Bounds on ground-state correlations in the Hubbard model on the square lattice with flux π at n = 1

Spin-½ electrons move on an infinite two-dimensional lattice with sites A and B in each cell. Each cell's bonds, with the far end's cell offset in brackets, are of two types:
  α: A–B, B–A(1,0), with t = 1
  β: A–A(0,1), with t = 1; B–B(0,1), with t = −1
Each site has four bonds.

  H = −Σ_bonds t T_ij + Σ_sites (U/2) q_i²,

with T_ij = Σ_σ (c†_iσ c_jσ + h.c.) and q_i = n_i − 1. Here U = 4. There is n = 1 electron per site, and e is the ground-state energy per site. What can be proved about ⟨q(A00)²⟩ and ⟨S(A00)·S(A01)⟩, with S_i the spin at i, and about other local means, in any ground state averaged over the translations and point symmetries of H? Sites are named by position, so B10 is site B of cell (1,0).

Bounds and proved ranges are rounded outwards (lower ends down, upper ends up). Percentages and ratios come from the printed numbers.

Averaging also over spin rotations and the particle–hole symmetry changes none of the means bounded here. The state's expectation values (moments) have the given density, and obey four more kinds of constraint. Minimizing and maximizing a mean over all symmetric moments that do so is a semidefinite program, whose dual certifies the range. Symmetries may change signs of c, so within a type a hopping on a bond of opposite t counts with a minus sign.

Positivity: ⟨O†O⟩ ≥ 0 for every O on one bond, and for all linear combinations of the following. Operators are taken from windows: those of radius 0 to 3, counted in bonds, around the sites A00 A01 hold 2, 8, 18 and 32 sites. The largest supplies c_i; b_i. That of radius 1 supplies S_i; {n_i, n_i²}; c_i c_i; c†_i c_j; c_i c_j; q_i c_j; S_i c_j; c†_i c_j c_j; S_i S_j; S_i c_l. Here a pair i, j is a bond; l is two bonds from i; b_iσ = (2n_i,−σ − 1)c_iσ. Adjoints and all spin components are included. Positivity is also imposed for all O on the sites A00 B00 A01 B01. These involve 777 moments and give e ≥ −1.127.

Energy: a ground state lies below every trial state. Uncorrelated sites, filled at random so as to minimize just the on-site terms, have energy 0. A Hartree–Fock state in a doubled cell (local spins up to 0.23, hardly any net spin) gives e ≤ −0.935. Separate strips holding 7/8 of the bonds, in matrix-product states of bond dimension 120, give e ≤ −0.950. So the moments' energy is held below −0.950.

Stationarity: ⟨[H, O]⟩ = 0 for every number-conserving O. A search among O of low degree gave 18 independent equations with no new moments, raising the bound to −1.126. Examples follow. We write P_ij = c†_i↑ c†_i↓ c_j↓ c_j↑ + h.c., X_ij = Σ_σ (c†_iσ c_jσ + h.c.)(n_i,−σ − ½), Y_ij = Σ_σ (c†_iσ c_jσ + h.c.)(n_i,−σ − n_j,−σ)², S_ij = ½ c†_i σ c_j + h.c. (σ being the Pauli matrices) and R_kij = c†_k↑ c†_k↓ (c_i↓ c_j↑ + c_j↓ c_i↑) + h.c.
O = Σ_σ (n_i,−σ − ½) c†_iσ c_jσ − h.c., with i = B00, j = A00, gives after merging equivalent terms
  −1 + 2⟨q(A00)²⟩ − ⟨q(A00) q(B00)⟩ + 4⟨S(A00)·S(B00)⟩ + 2⟨P(A00,B00)⟩ + 2⟨Y(A00,B00)⟩ − 2⟨X(A00,B01)⟩ + ⟨X(A00,A10)⟩ + ⟨q(B00) T(A00,B01)⟩ − 4⟨S(B00)·S(A00,B01)⟩ − 2⟨R(B00,A00,B01)⟩ − 0.5⟨q(B00) T(A00,A10)⟩ + 2⟨S(B00)·S(A00,A10)⟩ + ⟨R(B00,A00,A10)⟩ = 0.
Without stationarity, the moments found at the lowest and highest ⟨q(A00)²⟩ make it −1.25 and 1.24.
O = Σ_σ (n_i,−σ − ½) c†_iσ c_jσ − h.c., with i = A02, j = A01, gives after merging equivalent terms
  −1 + 2⟨q(A01)²⟩ − ⟨q(A01) q(A02)⟩ + 4⟨S(A01)·S(A02)⟩ + 2⟨P(A01,A02)⟩ + 2⟨Y(A01,A02)⟩ + 2⟨X(A01,B02)⟩ + ⟨X(A00,A02)⟩ − ⟨q(A02) T(A01,B02)⟩ + 4⟨S(A02)·S(A01,B02)⟩ + 2⟨R(A02,A01,B02)⟩ − 0.5⟨q(A02) T(A01,A03)⟩ + 2⟨S(A02)·S(A01,A03)⟩ + ⟨R(A02,A01,A03)⟩ = 0.
Without stationarity, the moments found at the lowest and highest ⟨q(A00)²⟩ make it −1.19 and 1.21.

Stability: the state is a ground state of H − μN for some chemical potential μ, so ⟨O†[H − μN, O]⟩ ≥ 0. This is imposed for linear combinations of one-site operators from the window of radius 1. Particle–hole symmetry allows μ = 0, so they may add or remove particles. For Hermitian O it is the sum rule ⟨[O, [H, O]]⟩ ≥ 0:
  O = q(A00) gives 2⟨T(A00,B00)⟩ + 2⟨T(A00,A01)⟩ ≥ 0.

The table has the proved ranges as constraints are added, and then as some are weakened again.
constraints | ⟨q(A00)²⟩ | ⟨S(A00)·S(A01)⟩ | seconds
single bonds and energy | 0.015 to 0.871 | −0.739 to 0.230 | 0.1
positivity and energy | 0.134 to 0.491 | −0.368 to 0.066 | 7
+ stationarity | 0.223 to 0.431 | −0.328 to 0.043 | 7
+ stability | 0.223 to 0.410 | −0.328 to 0.043 | 7
all four, with the mean-field ceiling −0.935 | 0.218 to 0.410 | −0.333 to 0.051 | 7
no energy ceiling | 0.011 to 0.410 | −0.397 to 0.242 | 7
no energy ceiling and no stability | 0.000 to 1.000 | −0.409 to 0.250 | 5
For ⟨q(A00)²⟩, stationarity narrows the range by 42%, and stability then narrows it by 10%. With no ceiling it is 2.1 times as wide, and there stability cuts 60% of the range. For ⟨S(A00)·S(A01)⟩, stationarity narrows the range by 15%. With no ceiling it is 1.7 times as wide.

With all constraints, the proved ranges are these, beside uncertified values.
mean | bonds apart | proved range | best trial state | mean field
⟨q(A00)²⟩ | 0 | 0.223 to 0.410 | 0.313 | 0.397
⟨T(A00,B00)⟩ | 1 | 0.521 to 1.033 | 0.820 | 0.865
⟨T(A00,A01)⟩ | 1 | 0.523 to 1.032 | 0.756 | 0.865
⟨S(A00)·S(A01)⟩ | 1 | −0.328 to 0.043 | −0.156 | −0.121
⟨S(A00)·S(B00)⟩ | 1 | −0.329 to 0.049 | −0.138 | −0.121
⟨S(A00)·S(B01)⟩ | 2 | −0.218 to 0.156 | 0.022 | 0.051
⟨S(A00)·S(A02)⟩ | 2 | −0.339 to 0.170 | 0.012 | 0.052
⟨S(B00)·S(B10)⟩ | 2 | −0.361 to 0.170 | 0.010 | 0.052
⟨q(A00) q(A01)⟩ | 1 | −0.172 to 0.040 | −0.065 | −0.094
⟨q(A00) q(B00)⟩ | 1 | −0.181 to 0.048 | −0.055 | −0.094
⟨q(A00) q(A02)⟩ | 2 | −0.167 to 0.161 | −0.003 | −0.002
⟨q(A00) q(B01)⟩ | 2 | −0.145 to 0.135 | −0.008 | 0.000
⟨q(B00) q(B10)⟩ | 2 | −0.263 to 0.263 | −0.005 | −0.002
⟨P(A00,B00)⟩ | 1 | −0.030 to 0.157 | 0.055 | 0.094
⟨P(A00,A01)⟩ | 1 | −0.023 to 0.147 | 0.065 | 0.094

The sign of the spin correlation is left open for ⟨S(A00)·S(A01)⟩, ⟨S(A00)·S(B00)⟩, ⟨S(A00)·S(B01)⟩, ⟨S(A00)·S(A02)⟩ and ⟨S(B00)·S(B10)⟩. The ranges exclude none of the mean-field values. The energy itself is known to 19% of the 0.950 gained over the uncorrelated sites: −1.126 ≤ e ≤ −0.950.